Onsager's bound for 12 ions in an anisotropic harmonic trap

12 classical point ions move in three dimensions, each of charge q = 1. A pair at distance r has the energy qq′/r, and the trap gives each particle (x² + 2y² + 2z²)/2. Enclose the lowest energy E₀.

Bounds are rounded outwards (lower ones down, upper ones up), and the balanced spring constants down. Gaps come from the printed bounds.

Onsager's idea is to smear each charge over a ball of radius a. By Newton's theorem that can only lower the repulsions, and it adds the self-energy 3q²/(5a). The result is a charged fluid, whose energy is convex in its density, so it can't lie below the fluid's equilibrium.

The fluid. A uniform ellipsoid with charge Q = 12 cancels the trap if its semi-axes have the product 3Q/5 = 36/5 and its depolarizing factors are 1/5, 2/5 and 2/5. The semi-axes X, Y, Z = 2.8023, 1.603, 1.603 balance spring constants of 0.9999, 1.9997, 1.9997, just below the true ones, which keeps the bound valid. Its energy is 0.9Q² R_F(X², Y², Z²) = 129.6 × 0.503593 ≈ 65.2657, with Carlson's elliptic integral.

Smearing also raises a particle's trap energy by (1/2)qa². The two costs are least at a³ = (3/5)q, when the ball has the fluid's density, and then total 0.9q²/a. So a = 0.8434, and with the unrounded a each particle costs 1.067068. Subtracting 12.8048 gives E₀ ≥ 52.460.

The best of 300 numerical descents gives 52.460 ≤ E₀ ≤ 52.851. Smearing adds 1.707 to each of its second moments Σqx², which the table compares with the fluid's.
axis | fluid's edge | farthest particle | fluid's moment | crystal's | smeared crystal's
x | 2.80 | 2.09 | 18.85 | 16.92 | 18.63
y | 1.60 | 0.98 | 6.167 | 4.538 | 6.245
z | 1.60 | 0.96 | 6.167 | 4.621 | 6.328

Overlapping balls account for 10.4% of the gap (uncertified, from unrounded values): 29 pairs within 1.69, the closest at 1.27. The rest is the smeared crystal's energy above the fluid's. Relative to the correlation energy, 12.41, by which the crystal undercuts the 65.2657 of the fluid, the gap is 3.2%. Other shapes, each at its best size, do no better:
smearing | lower bound | gap
hollow spheres | 51.82 | 8.3%
Gaussian clouds | 52.026 | 6.6%

By the virial theorem the trap holds a third of E₀, so in any ground state its energy is between 17.486 and 17.617.